Zero-point isotope shift between ⁶⁴Zn³²S and ⁶⁶Zn³²S

The ¹Σ⁺ state of ⁶⁴Zn³²S, not rotating, is modelled in cm⁻¹ on the whole line by

H = −2.02485 d²/dx² + V, V = 24620y² + 400y³ + 100y⁴ − 500y⁵, y = 1 − e⁻ˣ < 1.

Here x = 1.6(r − 2.075) for a bond length r in Å, and the reduced mass 21.313 u gives the kinetic coefficient K = 2.02485. V was fitted to CCSD(T)/def2-TZVPP energies from 1.87 to 2.41 Å (rms error 0.6 cm⁻¹ about its unrounded minimum) and made to keep a single well outside that range; the rounded numbers define H.

For ⁶⁶Zn³²S (reduced mass 21.5305 u) V is the same and K = 2.00439. With E(K) the lowest eigenvalue, bound Δ = E(2.02485) − E(2.00439), and the rms spread of r in ⁶⁴Zn³²S. All claims are about this model, not about experiment.

Bounds, including derived ones and any figure marked "at least", are rounded outwards (lower ones down, upper ones up). Percentages of Δ come from the printed bounds, and ⟨V⟩ is the printed upper bound less the kinetic energy.

Sturm's theorem gives V ≥ 24513(y + 7×10⁻⁵)² − 0.03, a Morse curve, so at each K used below

E(K) ≥ 1.00007√(24513K) − K/4 − 0.03.

This is 222.268 for ⁶⁴Zn³²S and 221.145 for ⁶⁶Zn³²S. The state exp(−px − be⁻ˣ) has kinetic energy Kp/2. For ⁶⁴Zn³²S, p = 109.81 and b = 110.3 give 111.174389 and ⟨V⟩ ≈ 111.608918, so E ≤ 222.783307, with energy variance 0.09249. For ⁶⁶Zn³²S, p = 110.31 and b = 110.8 give 110.552130 and ⟨V⟩ ≈ 111.105248, so E ≤ 221.657378, with energy variance 0.08443. From V ≥ 24500y², the next levels are at least 663.6 and 660.2. Temple's inequality subtracts 0.09249/440.82 and 0.08443/438.54, leaving the lower bounds 222.783097 and 221.657185.

Subtracting gives 0.6 ≤ Δ ≤ 1.7 with the Morse bound. But H is linear in K, so E(K) is concave, and the slope Δ/0.02046 lies between those of chords reaching a distance h further out on either side, to fictitious masses. Errors in E are then multiplied by 0.02046/h, while curvature costs more as h grows. With h = 0.3, the Morse formula gives E(2.32485) ≥ 238.129 and E(1.70439) ≥ 203.959, so

(238.129 − 222.783307)/0.3 ≤ Δ/0.02046 ≤ (221.657378 − 203.959)/0.3, or 1.04 ≤ Δ ≤ 1.21.

The table repeats this with three grades of bound on E, each also calculated at the fictitious masses. The last multiplies the trial state by a sextic in y (8 ms per mass), which gives [222.7832345, 222.7832346] and [221.6573035, 221.6573036] for the two real ones.

Δ from | Morse | Temple | Temple, 7 functions
subtraction | [0.6, 1.7] | [1.12571, 1.12613] | [1.1259309, 1.1259311]
h = 1 | [0.99, 1.34] | [1.01, 1.33] | [1.01, 1.33]
h = 0.3 | [1.04, 1.21] | [1.084, 1.175] | [1.084, 1.175]
h = 0.08 | [0.97, 1.27] | [1.112, 1.141] | [1.112, 1.141]
h = 0.02 | [0.5, 1.7] | [1.120, 1.132] | [1.120, 1.132]
h = 0.004 | [−1.6, 3.8] | [1.1213, 1.1307] | [1.1225, 1.1294]

With the Morse bound, chords at h = 0.3 narrow the width from 98% of Δ to 15%. With Temple's, subtraction (0.037% of Δ) beats the best chords (0.83%, at h = 0.004). With 7 functions, subtraction (1.8×10⁻⁵% of Δ) beats the best chords (0.61%, at h = 0.004). The table's best ends give 1.1259309 ≤ Δ ≤ 1.1259311 cm⁻¹. The harmonic rule √24620·(√2.02485 − √2.00439) = 1.130901 is too high by at least 0.0049; less the Morse term 0.02046/4 it is 1.125786, too low by at least 0.00014.

The slope dE/dK is ⟨−d²/dx²⟩. Chords to K = 2.02485 ± 0.002, with 11 functions, put it between 54.877 and 54.905, so Heisenberg's inequality gives Var x ≥ 1/(4·54.905). In the other direction, the sum rule Σₙ(Eₙ − E₀)|x₀ₙ|² = 2.02485 gives Var x ≤ 2.02485/(E₁ − E₀). From V ≥ 24500y², E₂ ≥ 1100, and Lehmann's method with 10 functions proves E₁ − E₀ ≥ 442.619. Dividing by the scale 1.6 Å⁻¹, the rms spread of r in ⁶⁴Zn³²S lies in [4.2173, 4.2273] pm. A grid solution has 4.223 pm, with 0.44% of the sum rule beyond n = 1 (both uncertified). The harmonic value 4.20863 pm is too low by at least 0.0086 pm.

Gaps and ratios use the printed bounds unless stated. Intermediate decimals and uncertified values are each rounded from full precision.